Ranking six arrangements of LiHe₂H⁶⁺ at R = 0.8 bohr

Two electrons move in the continuum around fixed charges Z = 3, 2, 2 and 1. In atomic units Ĥ is the sum of h = −∇²/2 − ΣZ/r for each electron and the Coulomb energies among the electrons and among the centres. With R = 0.8, the shapes are:
(a) He(1), He(2), Li and H lie on a line in that order, with spacing R (C∞v)
(b) He(1), Li, H and He(2) lie on a line in that order, with spacing R (C∞v)
(c) He(1), Li, He(2) and H lie on a line in that order, with spacing R (C∞v)
(d) Li, H, He(1) and He(2) lie on a line in that order, with spacing R (C∞v)
(e) Li, He(1), H and He(2) lie on a line in that order, with spacing R (C∞v)
(f) Li, He(1), He(2) and H lie on a line in that order, with spacing R (C∞v)
How are their lowest singlets and triplets ordered?

Bounds are rounded outwards (lower ones down, upper ones up). Widths come from the printed bounds.

Each shape's own Coulomb energy, and certified bounds on its lowest one-electron levels, are:

shape | centres' energy | lower bounds on the levels of h
(a) | 3/0.8 + 4/0.8 + 6/0.8 + 2/1.6 + 6/1.6 + 2/2.4 ≈ 22.083 | 1σ −9.768, 2σ −7.431, 3σ −5.061
(b) | 2/0.8 + 3/0.8 + 6/0.8 + 2/1.6 + 6/1.6 + 4/2.4 ≈ 20.417 | 1σ −9.539, 2σ −6.512, 3σ −5.477
(c) | 2/0.8 + 2·6/0.8 + 3/1.6 + 4/1.6 + 2/2.4 ≈ 22.708 | 1σ −10.197, 2σ −7.123, 3σ −5.430
(d) | 2/0.8 + 3/0.8 + 4/0.8 + 2/1.6 + 6/1.6 + 6/2.4 = 18.75 | 1σ −8.123, 2σ −7.330, 3σ −5.249
(e) | 2·2/0.8 + 6/0.8 + 3/1.6 + 4/1.6 + 6/2.4 = 19.375 | 1σ −8.929, 2σ −6.711, 3σ −5.430
(f) | 2/0.8 + 4/0.8 + 6/0.8 + 2/1.6 + 6/1.6 + 3/2.4 = 21.25 | 1σ −9.303, 2σ −7.475, 3σ −5.285

The electrons' repulsion is positive, so filling those levels gives a lower bound, called bare. Bazley's bound restores part of the repulsion, by the Cauchy–Schwarz inequality 1/r₁₂ ≥ (Q r₁₂ Q)⁻¹ on a set Q of orbital pairs. Correlated Gaussians give the upper bound. If that lies below Bazley's bound ρ on the next level of the same symmetry (or a later one, if several are treated together), their residual, weighted by the inverse kinetic energy, gives a third lower bound (Temple and Lehmann). The lowest singlet has no node and so is totally symmetric, while for other spins the lower bounds are taken over every symmetry and Gaussians are tried in the likeliest. The leading configurations' weights are uncertified. Energies below include the centres' own, unrounded. Each enclosure's width is divided by the difference between the table's highest and lowest upper bounds, and braces group overlapping enclosures.

singlet | lowest found | bare | Bazley | best enclosure | width
(a) | ¹Σ⁺ (1σ)² 96% | 2.547 | 4.085 | [4.184456, 4.184592] | 0.013%
(b) | ¹Σ⁺ (1σ)² 97% | 1.338 | 2.988 | [3.1039068, 3.1039921] | 0.0079%
(c) | ¹Σ⁺ (1σ)² 98% | 2.314 | 3.953 | [4.0752046, 4.0752885] | 0.0077%
(d) | ¹Σ⁺ (1σ)² 75% | 2.504 | 3.585 | [3.630188, 3.630864] | 0.062%
(e) | ¹Σ⁺ (1σ)² 96% | 1.517 | 2.992 | [3.101029, 3.101157] | 0.012%
(f) | ¹Σ⁺ (1σ)² 95% | 2.644 | 4.041 | [4.119210, 4.119388] | 0.016%

So (e) < (b) < (d) < (c) < (f) < (a), with (e) the lowest of these by at least 0.0027498. Of 15 comparisons with the upper bounds, the bare bounds settle 0, Bazley's 12 and the best 15. Without the centres' energy the order is (c) < (a) < (b) < (f) < (e) < (d).

triplet | lowest found | bare | Bazley | best enclosure | width
(a) | ³Σ⁺ 1σ 2σ 99% | 4.884 | 5.761 | [5.781535, 5.781710] | 0.0072%
(b) | ³Σ⁺ 1σ 2σ 97% | 4.365 | 5.178 | [5.188506, 5.189151] | 0.027%
(c) | ³Σ⁺ 1σ 2σ over 99% | 5.388 | 6.326 | [6.349430, 6.349775] | 0.014%
(d) | ³Σ⁺ 1σ 2σ 99% | 3.297 | 3.916 | [3.929867, 3.930010] | 0.0059%
(e) | ³Σ⁺ 1σ 2σ 96% | 3.735 | 4.505 | [4.523392, 4.523782] | 0.016%
(f) | ³Σ⁺ 1σ 2σ 99% | 4.472 | 5.293 | [5.309967, 5.310134] | 0.0069%

So (d) < (e) < (b) < (f) < (a) < (c), with (d) the lowest of these by at least 0.593382. Of 15 comparisons with the upper bounds, the bare bounds settle 8, Bazley's 15 and the best 15. Without the centres' energy the order is (c) < (a) < (f) < (b) < (e) < (d).